Bounds on ground-state correlations in the ionic Hubbard model on the distorted diamond chain at n = 1

Spin-½ electrons move on an infinite one-dimensional lattice with sites A, B and C in each cell. Each cell's bonds, with the far end's cell offset in brackets, are of two types:
  α (strong sides): A–B, C–A(1), with t = 1
  β (weak sides): A–C, B–A(1), with t = 0.3
Coordination numbers are 4 for A, and 2 for B and C.

  H = −Σ_bonds t T_ij + Σ_sites [(U/2) q_i² + ε q_i],

with T_ij = Σ_σ (c†_iσ c_jσ + h.c.) and q_i = n_i − 1. Here U = 4; ε = 1 on A; ε = −1 on B and C. There is n = 1 electron per site, and e is the ground-state energy per site. What can be proved about ⟨q(A0)²⟩ and ⟨q(B0)⟩ and about other local means, in any ground state averaged over the translations and point symmetries of H? Sites are named by position, so B1 is site B of cell 1.

Bounds and proved ranges are rounded outwards (lower ends down, upper ends up). Percentages and ratios come from the printed numbers.

Averaging also over spin rotations changes none of the means bounded here. The state's expectation values (moments) have the given density, and obey four more kinds of constraint. Minimizing and maximizing a mean over all symmetric moments that do so is a semidefinite program, whose dual certifies the range.

Positivity: ⟨O†O⟩ ≥ 0 for every O on one bond, and for all linear combinations of the following. Operators are taken from windows: those of radius 0 to 5, counted in bonds, around the site B0 hold 1, 3, 8, 10, 14 and 16 sites. The largest supplies c_i; b_i. That of radius 1 supplies S_i; {n_i, n_i²}; c_i c_i; c†_i c_j; c_i c_j; q_i c_j; S_i c_j; c†_i c_j c_j; S_i S_j; c†_i c_j c_k; S_i c_l. Here a pair i, j is a bond; a triple i, j, k is any three connected sites; l is two bonds from i; b_iσ = (2n_i,−σ − 1)c_iσ; S is the spin. Adjoints and all spin components are included. Positivity is also imposed for all O on the sites C0 A1 B1, A0 B0 C0, A0 B0 A1, B0 A1 B1 and B0 A1 C1. These involve 846 moments and give e ≥ −0.4993.

Energy: a ground state lies below every trial state. Uncorrelated sites, filled at random so as to minimize just the on-site terms, have energy 0. A Hartree–Fock state (local spins up to 0.41, a net spin of 0.17 per site) gives e ≤ −0.3988. Matrix-product states of bond dimension 16 and 40 give e ≤ −0.4807 and −0.4808, the last with Sᶻ = 1/2 per cell. So the moments' energy is held below −0.4808.

Stationarity: ⟨[H, O]⟩ = 0 for every number-conserving O. A search among O of low degree gave 50 independent equations with no new moments, raising the bound to −0.4980. Of six simple examples, the three most violated without stationarity follow. We write P_ij = c†_i↑ c†_i↓ c_j↓ c_j↑ + h.c., X_ij = Σ_σ (c†_iσ c_jσ + h.c.)(n_i,−σ − ½), Y_ij = Σ_σ (c†_iσ c_jσ + h.c.)(n_i,−σ − n_j,−σ)², S_ij = ½ c†_i σ c_j + h.c. (σ being the Pauli matrices) and R_kij = c†_k↑ c†_k↓ (c_i↓ c_j↑ + c_j↓ c_i↑) + h.c.
O = Σ_σ (n_i,−σ − ½) c†_iσ c_jσ − h.c., with i = A1, j = B1, gives after merging equivalent terms
  −1 + 2⟨q(A1)²⟩ − ⟨q(A1) q(B1)⟩ + 4⟨S(A1)·S(B1)⟩ + 2⟨P(A1,B1)⟩ + 2⟨X(A1,B1)⟩ + 2⟨Y(A1,B1)⟩ + 0.3⟨X(A1,A2)⟩ − 0.15⟨q(A1) T(B1,C1)⟩ + 0.6⟨S(A1)·S(B1,C1)⟩ + 0.3⟨R(A1,B1,C1)⟩ − 0.15⟨q(A1) T(B0,B1)⟩ + 0.6⟨S(A1)·S(B0,B1)⟩ + 0.3⟨R(A1,B0,B1)⟩ − 0.5⟨q(A1) T(C0,B1)⟩ + 2⟨S(A1)·S(C0,B1)⟩ + ⟨R(A1,C0,B1)⟩ = 0.
Without stationarity, the moments found at the lowest and highest ⟨q(A0)²⟩ make it −0.67 and 0.52.
O = Σ_σ (n_i,−σ − ½) c†_iσ c_jσ − h.c., with i = B1, j = A1, gives after merging equivalent terms
  −1 + 2⟨q(B1)²⟩ − ⟨q(A1) q(B1)⟩ + 4⟨S(A1)·S(B1)⟩ + 2⟨P(A1,B1)⟩ − 2⟨X(B1,A1)⟩ + 2⟨Y(A1,B1)⟩ + 0.3⟨X(B1,C1)⟩ + 0.3⟨X(B1,B0)⟩ + ⟨X(C0,B1)⟩ − 0.15⟨q(B1) T(A1,A2)⟩ + 0.6⟨S(B1)·S(A1,A2)⟩ + 0.3⟨R(B1,A1,A2)⟩ = 0.
From the best trial state's unrounded means these terms are about −1.000, 0.306, 0.130, −1.407, 0.197, −0.334, 1.967, 0.013, −0.0002, 0.127, 0.005, −0.014 and 0.010, which cancel to three decimals. Without stationarity, the moments found at the lowest and highest ⟨q(A0)²⟩ make it −0.56 and 0.43.
O = Σ_σ c†_iσ c_jσ − h.c., with i = B1, j = A1, gives after merging equivalent terms
  −2⟨q(A1)⟩ + 2⟨q(B1)⟩ − 2⟨T(A1,B1)⟩ − 4⟨X(A1,B1)⟩ + 4⟨X(B1,A1)⟩ + 0.3⟨T(B1,C1)⟩ − 0.3⟨T(A1,A2)⟩ + 0.3⟨T(B0,B1)⟩ + ⟨T(C0,B1)⟩ = 0.
From the best trial state's unrounded means these terms are about 0.35, 0.18, −2.16, 0.79, 0.67, 0.01, −0.005, −0.002 and 0.17, which cancel to two decimals. Without stationarity, the moments found at the lowest and highest ⟨q(A0)²⟩ make it −0.44 and 0.48.

Stability: the state is a ground state of H − μN for some chemical potential μ, so ⟨O†[H − μN, O]⟩ ≥ 0. This is imposed for linear combinations of one-site operators from the window of radius 1. Since μ is unknown, they have to conserve N. For Hermitian O it is the sum rule ⟨[O, [H, O]]⟩ ≥ 0:
  O = q(A0) gives 2⟨T(A0,B0)⟩ + 0.6⟨T(A0,C0)⟩ ≥ 0.

The table has the proved ranges as constraints are added, and then as some are weakened again.
constraints | ⟨q(A0)²⟩ | ⟨q(B0)⟩ | seconds
single bonds and energy | 0.023 to 0.738 | −0.1621 to 0.3488 | 0.1
positivity and energy | 0.176 to 0.360 | 0.0333 to 0.1407 | 3
+ stationarity | 0.244 to 0.311 | 0.0775 to 0.1008 | 3
+ stability | 0.244 to 0.311 | 0.0775 to 0.1008 | 3
all four, with the mean-field ceiling −0.3988 | 0.184 to 0.415 | 0.0543 to 0.1402 | 3
no energy ceiling | 0.000 to 1.000 | −0.3191 to 0.3746 | 2
no energy ceiling and no stability | 0.000 to 1.000 | −0.4665 to 0.3972 | 2
For ⟨q(A0)²⟩, stationarity narrows the range by 64%. With no ceiling it is 15 times as wide. For ⟨q(B0)⟩, stationarity narrows the range by 78%. With no ceiling it is 30 times as wide, and there stability cuts 20% of the range.

With all constraints, the proved ranges are these, beside uncertified values.
mean | bonds apart | proved range | best trial state | mean field
⟨q(B0)⟩ | 0 | 0.0775 to 0.1008 | 0.0877 | 0.0908
⟨q(A0)⟩ | 0 | −0.202 to −0.155 | −0.175 | −0.182
⟨q(A0)²⟩ | 0 | 0.244 to 0.311 | 0.272 | 0.302
⟨q(B0)²⟩ | 0 | 0.139 to 0.175 | 0.153 | 0.162
⟨T(B0,A1)⟩ | 1 | 0.085 to 0.362 | 0.148 | 0.213
⟨T(A0,B0)⟩ | 1 | 0.998 to 1.099 | 1.079 | 0.979
⟨T(A0,A1)⟩ | 2 | −0.151 to 0.211 | 0.015 | −0.019
⟨S(A0)·S(B0)⟩ | 1 | −0.366 to −0.303 | −0.352 | −0.224
⟨S(B0)·S(A1)⟩ | 1 | −0.252 to 0.123 | −0.050 | −0.140
⟨S(A0)·S(A1)⟩ | 2 | −0.164 to 0.123 | 0.022 | 0.107
⟨q(B0) q(A1)⟩ | 1 | −0.064 to 0.017 | −0.019 | −0.022
⟨q(A0) q(B0)⟩ | 1 | −0.145 to −0.115 | −0.130 | −0.143
⟨q(A0) q(A1)⟩ | 2 | −0.077 to 0.180 | 0.030 | 0.032
⟨P(B0,A1)⟩ | 1 | −0.017 to 0.030 | 0.003 | 0.006
⟨P(A0,B0)⟩ | 1 | 0.088 to 0.106 | 0.099 | 0.113

The sign of the spin correlation is antiferromagnetic for ⟨S(A0)·S(B0)⟩, and left open for ⟨S(B0)·S(A1)⟩ and ⟨S(A0)·S(A1)⟩. The ranges prove, for instance, ⟨q(B0)⟩ > ⟨q(A0)⟩, ⟨q(A0)²⟩ > ⟨q(B0)²⟩, ⟨T(A0,B0)⟩ > ⟨T(B0,A1)⟩ and ⟨S(B0)·S(A1)⟩ > ⟨S(A0)·S(B0)⟩. They exclude the mean-field value of ⟨T(A0,B0)⟩, ⟨S(A0)·S(B0)⟩ and ⟨P(A0,B0)⟩. The energy itself is known to 3.6% of the 0.4808 gained over the uncorrelated sites: −0.4980 ≤ e ≤ −0.4808.